Squares of differential operators for a position-dependent mass

(a) On the line, with p = −i d/dx, let H = 3px²p + p² + 4x⁴ − (1/2)x. Enclose E₀, the infimum of ⟨H⟩.
(b) As in (a), with H = 3px²p + p² + 4x⁴ − x.
(c) As in (a), with H = 3px²p + p² + 4x⁴ − 2x.

Bounds are rounded outwards (lower ones down, upper ones up). Gaps and percentages come from the rounded numbers as printed.

(a) H is real, so take ψ real. Products are reduced by parts: ∫fψψ′ = −½∫f′ψ².

The squares
  4‖x²ψ + (1/48)ψ′ − (7/24)ψ‖² = ⟨(1/576)p² + 4x⁴ − (7/3)x² − (1/6)x + 49/144⟩
  3‖xψ′‖² = ⟨3px²p⟩
  (575/576)‖ψ′ + (864/575)xψ − (82/575)ψ‖² = ⟨(575/576)p² + (1296/575)x² − (246/575)x − 122519/82800⟩
  (137/1725)‖xψ + (163/274)ψ‖² = ⟨(137/1725)x² + (163/1725)x + 26569/945300⟩
add up to ⟨H − 609/548⟩, so E₀ ≥ 609/548 > 1.11.

Mixing xψ′ into the squares does better:
  4‖x²ψ + (41/48)xψ′ + (1/4)ψ‖² = ⟨(1681/576)px²p + 4x⁴ − (33/4)x² − 29/48⟩
  (47/576)‖xψ′ + (24/47)xψ + (36/47)ψ‖² = ⟨(47/576)px²p + (1/47)x² − (11/564)x − 11/752⟩
  ‖ψ′ + (17/6)xψ − (1/12)ψ‖² = ⟨p² + (289/36)x² − (17/36)x − 407/144⟩
  (85/423)‖xψ − (7/340)ψ‖² = ⟨(85/423)x² − (7/846)x + 49/575280⟩
These add up to ⟨H − 1757/510⟩, so E₀ ≥ 1757/510 > 3.44.

The state e^(−x²) has ⟨px²p⟩ = 3/4, ⟨p²⟩ = 1, ⟨x⁴⟩ = 3/16 and ⟨x⟩ = 0, so E₀ ≤ 9/4 + 1 + 3/4 = 4.

So 3.44 ≤ E₀ ≤ 4.00, a gap of 23% of the height above the least value of H's Weyl symbol (2.43). Numerically (uncertified) E₀ ≈ 3.814. On the same scale the lower bounds 1.11 and 3.44 miss it by 111% and 15%, and the upper by 7.7%.

(b) The squares
  4‖x²ψ + (1/10)ψ′ − (7/20)ψ‖² = ⟨(1/25)p² + 4x⁴ − (14/5)x² − (4/5)x + 49/100⟩
  3‖xψ′‖² = ⟨3px²p⟩
  (24/25)‖ψ′ + (5/3)xψ − (1/16)ψ‖² = ⟨(24/25)p² + (8/3)x² − (1/5)x − 1277/800⟩
  (2/15)‖xψ‖² = ⟨(2/15)x²⟩
add up to ⟨H − 177/160⟩, so E₀ ≥ 177/160 > 1.10.

Mixing xψ′ into the squares does better:
  4‖x²ψ + (69/80)xψ′ − (1/160)ψ′ + (21/80)ψ‖² = ⟨(4761/1600)px²p − (69/1600)pxp + (1/6400)p² + 4x⁴ − (33/4)x² + (1/20)x − 63/100⟩
  (39/1600)‖xψ′ + (23/26)ψ′ + (40/13)xψ − (3/13)ψ‖² = ⟨(39/1600)px²p + (69/1600)pxp + (1587/83200)p² + (3/13)x² − (12/65)x − 309/5200⟩
  (51/52)‖ψ′ + (193/68)xψ − (1/6)ψ‖² = ⟨(51/52)p² + (111747/14144)x² − (193/208)x − 215/78⟩
  (129/1088)‖xψ + (34/129)ψ‖² = ⟨(129/1088)x² + (1/16)x + 17/2064⟩
These add up to ⟨H − 8869/2580⟩, so E₀ ≥ 8869/2580 > 3.43.

The state e^(−x²) has ⟨px²p⟩ = 3/4, ⟨p²⟩ = 1, ⟨x⁴⟩ = 3/16 and ⟨x⟩ = 0, so E₀ ≤ 9/4 + 1 + 3/4 = 4.

So 3.43 ≤ E₀ ≤ 4.00, a gap of 22% of the height above the least value of H's Weyl symbol (2.59). Numerically (uncertified) E₀ ≈ 3.792. On the same scale the lower bounds 1.10 and 3.43 miss it by 104% and 14%, and the upper by 8.0%.

(c) The squares
  4‖x²ψ + (3/20)ψ′ − (3/10)ψ‖² = ⟨(9/100)p² + 4x⁴ − (12/5)x² − (6/5)x + 9/25⟩
  3‖xψ′‖² = ⟨3px²p⟩
  (91/100)‖ψ′ + (20/13)xψ − (22/91)ψ‖² = ⟨(91/100)p² + (28/13)x² − (44/65)x − 3064/2275⟩
  (16/65)‖xψ − (1/4)ψ‖² = ⟨(16/65)x² − (8/65)x + 1/65⟩
add up to ⟨H − 34/35⟩, so E₀ ≥ 34/35 > 0.97.

Mixing xψ′ into the squares does better:
  4‖x²ψ + (13/16)xψ′ + (3/16)ψ‖² = ⟨(169/64)px²p + 4x⁴ − (33/4)x² − 15/32⟩
  (23/64)‖xψ′ + (16/23)xψ + (9/23)ψ‖² = ⟨(23/64)px²p + (4/23)x² − (7/23)x − 63/736⟩
  ‖ψ′ + (11/4)xψ − (1/4)ψ‖² = ⟨p² + (121/16)x² − (11/8)x − 43/16⟩
  (189/368)‖xψ − (59/189)ψ‖² = ⟨(189/368)x² − (59/184)x + 3481/69552⟩
These add up to ⟨H − 2413/756⟩, so E₀ ≥ 2413/756 > 3.19.

The state e^(−6(x − 1/5)²/5) has ⟨px²p⟩ = 399/500, ⟨p²⟩ = 6/5, ⟨x⁴⟩ = 21817/120000 and ⟨x⟩ = 1/5, so E₀ ≤ 1197/500 + 6/5 + 21817/30000 − 2/5 < 3.93.

So 3.19 ≤ E₀ ≤ 3.93, a gap of 25% of the height above the least value of H's Weyl symbol (2.95). Numerically (uncertified) E₀ ≈ 3.704. On the same scale the lower bounds 0.97 and 3.19 miss it by 93% and 17%, and the upper by 7.7%.